Three-index conditions on a few orbitals: quartet MnN⁺, (9e, 9o)

The bond length is set to 1.55 Å. H is the Coulomb Hamiltonian of 9 electrons in the 9 natural orbitals of a ⁴A₂ CASSCF/cc-pVDZ solution, with 11 inner orbitals (7 a₁, 2 b₁, 2 b₂) kept full. This finite model is defined by its integrals in double precision, and its lower bounds say nothing about the continuum.

Orbitals (C2v labels; main atomic weights):
1 (a₁): σ; N 2p 61%, Mn 3d 36%
2 (b₁), 3 (b₂): π; Mn 3d 53%, N 2p 46%
4 (a₁): nonbonding σ; Mn 4s 43%, Mn 3d 40%
5 (a₁), 6 (a₂): Mn 3dδ
7 (b₁), 8 (b₂): π*; N 2p 52%, Mn 3d 47%
9 (a₁): σ*; Mn 4s 43%, N 2p 24%, non-valence 10%

The determinant Φ with occupations |222111000⟩ and unpaired spins up lies at −1203.6671 hartree. E is H's lowest quartet eigenvalue, in millihartree (mEh) from there, and −E will be called the correlation energy. On which orbitals must T1 and T2′ be imposed to mend the DQG lower bound?

Energy bounds are rounded outwards (lower ones down, upper ones up). The gaps and percentages that follow come from the printed numbers.

⟨H⟩ is linear in the one- and two-electron density matrices (the moments), so its minimum under conditions that every state obeys is a lower bound, here certified in interval arithmetic. The minimizing moments are called the optimum. With annihilators a, occupations n = a†a and their total N, ⟨B†B⟩ ≥ 0 for any linear combination B of monomials aa (D), a†a† (Q) or a†a (G). For aaa (T1) or a†aa (T2), the three-electron terms cancel in ⟨B†B + BB†⟩ ≥ 0. T2′ is ⟨B†B + CC†⟩ ≥ 0, where C is of type a†aa and B adds single annihilators to it. With S_z = S = 3/2, the sum rules are ⟨X(N↑ − 6)⟩ = ⟨X(N↓ − 3)⟩ = ⟨XS₊⟩ = 0 for X = 1 or a†a.

Full CI (1,472 ⁴A₂ functions) gives a state Ψ with the leading weights |222111000⟩ 0.644, |212111100⟩ 0.058, |221111010⟩ 0.058, |202111200⟩ 0.042, |220111020⟩ 0.042, |211111110⟩ 0.038 and occupations 1.882, 1.725, 1.725, 1.019, 1.000, 1.000, 0.275, 0.275, 0.097. Ψ proves E ≤ −341.80 and is numerically exact, so a lower bound's gap to that is its own slack. DQG gives E ≥ −370.0 in 1.9 s, a gap of 28.2 mEh, or 8.3% of the correlation energy.

Restricted to k orbitals, T1 and T2′ are matrices with one row for each operator, or C(2k,3) + 2k C(2k,2) + 2k rows. The DQG optimum, with (uncertified) occupations 1.859, 1.700, 1.700, 1.006, 1.001, 1.001, 0.310, 0.310, 0.113, violates them by over 10⁻⁵ on 17 of the 36 pairs, 64 of the 84 triples and 118 of the 126 quadruples of orbitals. An eigenvalue is the least value of a condition's mean square over B with coefficients of norm 1. Each line below adds the conditions on one of the most violated sets to DQG, or on all sets of a size at once, as separate matrices.
orbitals | rows | lowest eigenvalue | E ≥ | DQG gap closed
{2,7} | 32 | −0.0047 | −370.0 | 0%
{3,8} | 32 | −0.0047 | −370.0 | 0%
{1,2,7} | 116 | −0.0058 | −369.9 | 0.4%
{1,3,8} | 116 | −0.0058 | −369.9 | 0.4%
{2,7,8} | 116 | −0.0055 | −369.9 | 0.4%
{2,3,7,8} | 288 | −0.021 | −369.1 | 3.2%
{1,4,5,9} | 288 | −0.015 | −369.6 | 1.4%
{1,4,6,9} | 288 | −0.015 | −369.6 | 1.4%
{1,2,7,9} | 288 | −0.012 | −369.6 | 1.4%
all pairs | 1152 | – | −369.9 | 0.4%

Now grow the best of those quadruples, 2, 3 [π] and 7, 8 [π*], by adding each time the orbital that exposes the lowest eigenvalue. The DQG optimum violates T1 on the set. For B = a₇↓a₇↑a₂↓ (braces are anticommutators), {B†, B} = n₂↓n₇↑n₇↓ + (1−n₂↓)(1−n₇↑)(1−n₇↓) = 1 − n₂↓ − n₇↑ − n₇↓ + n₂↓n₇↑ + n₂↓n₇↓ + n₇↑n₇↓ has the mean 0.002 in Ψ, but −0.004 in that optimum.
The DQG optimum violates T2′ on the set. Take B₁ = a†₂↑a₃↓a₃↑, B₂ = a†₇↑a₈↑a₃↓ and B₃ = a†₇↓a₈↓a₃↓.
rounded mean of | Ψ | DQG
{B₁†, B₁} = (1−n₂↑)n₃↑n₃↓ + n₂↑(1−n₃↑)(1−n₃↓) = n₂↑ − n₂↑n₃↑ − n₂↑n₃↓ + n₃↑n₃↓ | 0.1297 | 0.1606
{B₂†, B₂} = n₃↓(1−n₇↑)n₈↑ + (1−n₃↓)n₇↑(1−n₈↑) | 0.0608 | 0.0719
{B₃†, B₃} = n₃↓(1−n₇↓)n₈↓ + (1−n₃↓)n₇↓(1−n₈↓) | 0.0185 | 0.0159
{B₁†, B₂} = −[n₃↓ + (1−n₃↓)]a†₃↑a†₇↑a₈↑a₂↑ = −a†₃↑a†₇↑a₈↑a₂↑ | −0.0809 | −0.1057
{B₁†, B₃} = −[n₃↓ + (1−n₃↓)]a†₃↑a†₇↓a₈↓a₂↑ = −a†₃↑a†₇↓a₈↓a₂↑ | −0.0375 | −0.0447
{B₂†, B₃} = −[n₃↓ + (1−n₃↓)]a†₇↓a†₈↑a₈↓a₇↑ = −a†₇↓a†₈↑a₈↓a₇↑ | 0.0173 | 0.0222
For B = B₁ + B₂ + B₃, the last column gives ⟨B†B + BB†⟩ = 0.1606 + 0.0719 + 0.0159 − 2×0.1057 − 2×0.0447 + 2×0.0222 = −0.0080, against 0.0068 in Ψ. With 288 rows on {2,3,7,8} (2.2 s), E ≥ −369.1: 3.2% of the DQG gap is closed.

Adding orbital 1, 4, 5, 6 or 9 would expose an eigenvalue of −0.0089, −0.0035, −0.0082, −0.0082 or −0.0047, so 1 [σ] is next. The previous optimum violates T1 on the enlarged set. Take B₁ = a₂↓a₁↓a₁↑ and B₂ = a₇↓a₇↑a₂↓.
rounded mean of | Ψ | optimum
{B₁†, B₁} = n₁↑n₁↓n₂↓ + (1−n₁↑)(1−n₁↓)(1−n₂↓) = 1 − n₁↑ − n₁↓ − n₂↓ + n₁↑n₁↓ + n₁↑n₂↓ + n₁↓n₂↓ | 0.7910 | 0.7734
{B₂†, B₂} = n₂↓n₇↑n₇↓ + (1−n₂↓)(1−n₇↑)(1−n₇↓) | 0.0020 | 0.0005
{B₁†, B₂} = [n₂↓ + (1−n₂↓)]a†₁↑a†₁↓a₇↓a₇↑ = a†₁↑a†₁↓a₇↓a₇↑ | −0.0183 | −0.0366
In the last column the cross term's size exceeds the Cauchy–Schwarz limit √(0.7734×0.0005) = 0.0197. For B = B₁ + 14B₂, ⟨B†B + BB†⟩ = 0.7734 + 196×0.0005 − 28×0.0366 = −0.1534, against 0.6706 in Ψ.
The previous optimum violates T2′ on the enlarged set. Take B₁ = a†₂↑a₃↓a₃↑, B₂ = a†₂↑a₁↓a₁↑, B₃ = a†₇↑a₈↑a₃↓ and B₄ = a†₇↓a₈↓a₃↓, with {B₂†, B₃} = {B₂†, B₄} = 0.
rounded mean of | Ψ | optimum
{B₁†, B₁} = (1−n₂↑)n₃↑n₃↓ + n₂↑(1−n₃↑)(1−n₃↓) = n₂↑ − n₂↑n₃↑ − n₂↑n₃↓ + n₃↑n₃↓ | 0.129694 | 0.159122
{B₂†, B₂} = n₁↑n₁↓(1−n₂↑) + (1−n₁↑)(1−n₁↓)n₂↑ | 0.112669 | 0.128671
{B₃†, B₃} = n₃↓(1−n₇↑)n₈↑ + (1−n₃↓)n₇↑(1−n₈↑) | 0.060832 | 0.069356
{B₄†, B₄} = n₃↓(1−n₇↓)n₈↓ + (1−n₃↓)n₇↓(1−n₈↓) | 0.018460 | 0.021758
{B₁†, B₂} = [(1−n₂↑) + n₂↑]a†₃↑a†₃↓a₁↓a₁↑ = a†₃↑a†₃↓a₁↓a₁↑ | 0.006730 | 0.015112
{B₁†, B₃} = −[n₃↓ + (1−n₃↓)]a†₃↑a†₇↑a₈↑a₂↑ = −a†₃↑a†₇↑a₈↑a₂↑ | −0.080908 | −0.100034
{B₁†, B₄} = −[n₃↓ + (1−n₃↓)]a†₃↑a†₇↓a₈↓a₂↑ = −a†₃↑a†₇↓a₈↓a₂↑ | −0.037468 | −0.051256
{B₃†, B₄} = −[n₃↓ + (1−n₃↓)]a†₇↓a†₈↑a₈↓a₇↑ = −a†₇↓a†₈↑a₈↓a₇↑ | 0.017255 | 0.027164
For B = 9B₁ − B₂ + 9B₃ + 10B₄, the last column gives ⟨B†B + BB†⟩ = 81×0.159122 + 0.128671 + 81×0.069356 + 100×0.021758 − 18×0.015112 − 162×0.100034 − 180×0.051256 + 180×0.027164 = −0.002895, against 0.524699 in Ψ. With 580 rows on {1,2,3,7,8} (2.4 s), E ≥ −368.3: 6.0% of the DQG gap is closed.

Adding orbital 4, 5, 6 or 9 would expose an eigenvalue of −0.0068, −0.012, −0.012 or −0.019, so 9 [σ*] is next. The previous optimum violates T1 on the enlarged set. Take B₁ = a₇↑a₂↓a₁↑ and B₂ = a₉↑a₁↓a₁↑.
rounded mean of | Ψ | optimum
{B₁†, B₁} = n₁↑n₂↓n₇↑ + (1−n₁↑)(1−n₂↓)(1−n₇↑) = 1 − n₁↑ − n₂↓ − n₇↑ + n₁↑n₂↓ + n₁↑n₇↑ + n₂↓n₇↑ | 0.0548 | 0.0621
{B₂†, B₂} = n₁↑n₁↓n₉↑ + (1−n₁↑)(1−n₁↓)(1−n₉↑) | 0.0025 | 0.0001
{B₁†, B₂} = [n₁↑ + (1−n₁↑)]a†₂↓a†₇↑a₉↑a₁↓ = a†₂↓a†₇↑a₉↑a₁↓ | 0.0031 | 0.0118
In the last column the cross term's size exceeds the Cauchy–Schwarz limit √(0.0621×0.0001) = 0.0025. For B = B₁ − 4B₂, ⟨B†B + BB†⟩ = 0.0621 + 16×0.0001 − 8×0.0118 = −0.0307, against 0.0700 in Ψ.
The previous optimum violates T2′ on the enlarged set. Take B₁ = a†₉↑a₇↓a₇↑, B₂ = a†₁↑a₇↓a₂↑, B₃ = a†₁↑a₇↑a₂↓ and B₄ = a†₉↑a₇↓a₂↑, with {B₃†, B₄} = 0.
rounded mean of | Ψ | optimum
{B₁†, B₁} = n₇↑n₇↓(1−n₉↑) + (1−n₇↑)(1−n₇↓)n₉↑ = n₉↑ + n₇↑n₇↓ − n₇↑n₉↑ − n₇↓n₉↑ | 0.0941 | 0.1027
{B₂†, B₂} = (1−n₁↑)n₂↑n₇↓ + n₁↑(1−n₂↑)(1−n₇↓) | 0.0550 | 0.0590
{B₃†, B₃} = (1−n₁↑)n₂↓n₇↑ + n₁↑(1−n₂↓)(1−n₇↑) | 0.0370 | 0.0368
{B₄†, B₄} = n₂↑n₇↓(1−n₉↑) + (1−n₂↑)(1−n₇↓)n₉↑ | 0.0370 | 0.0345
{B₁†, B₂} = [n₇↓ + (1−n₇↓)]a†₁↑a†₇↑a₉↑a₂↑ = a†₁↑a†₇↑a₉↑a₂↑ | 0.0533 | 0.0668
{B₁†, B₃} = −[n₇↑ + (1−n₇↑)]a†₁↑a†₇↓a₉↑a₂↓ = −a†₁↑a†₇↓a₉↑a₂↓ | −0.0081 | −0.0164
{B₁†, B₄} = [n₇↓(1−n₉↑) − (1−n₇↓)n₉↑]a†₇↑a₂↑ = (n₇↓ − n₉↑)a†₇↑a₂↑ | 0.0307 | 0.0377
{B₂†, B₃} = [(1−n₁↑) + n₁↑]a†₂↑a†₇↓a₇↑a₂↓ = a†₂↑a†₇↓a₇↑a₂↓ | 0.0089 | 0.0102
{B₂†, B₄} = −[n₂↑n₇↓ − (1−n₂↑)(1−n₇↓)]a†₉↑a₁↑ = (1 − n₂↑ − n₇↓)a†₉↑a₁↑ | 0.0118 | 0.0147
For B = 2B₁ − 2B₂ + B₃ − B₄, the last column gives ⟨B†B + BB†⟩ = 4×0.1027 + 4×0.0590 + 0.0368 + 0.0345 − 8×0.0668 − 4×0.0164 − 4×0.0377 − 4×0.0102 + 4×0.0147 = −0.0147, against 0.1004 in Ψ. With 1,024 rows on {1,2,3,7,8,9} (2.9 s), E ≥ −363.9: 22% of the DQG gap is closed.

Adding orbital 4, 5 or 6 would expose an eigenvalue of −0.020, −0.015 or −0.015, so 4 [nonbonding σ] is next. With 1,652 rows on {1,2,3,4,7,8,9} (5.0 s), E ≥ −356.42: 48% of the DQG gap is closed.

Adding orbital 5 or 6 would expose an eigenvalue of −0.018 or −0.018, so 5 [Mn 3dδ] is next. With 2,496 rows on {1,2,3,4,5,7,8,9} (12 s), E ≥ −353.22: 60% of the DQG gap is closed.

Orbital 6 [Mn 3dδ] comes last. With 3,588 rows on {1,2,3,4,5,6,7,8,9} (25 s), E ≥ −346.45: 84% of the DQG gap is closed, and 4.65 mEh (1.4% of the correlation energy) is left.

So 7 of the 9 orbitals, with 46% of the rows, bring 58% of what all 9 gain.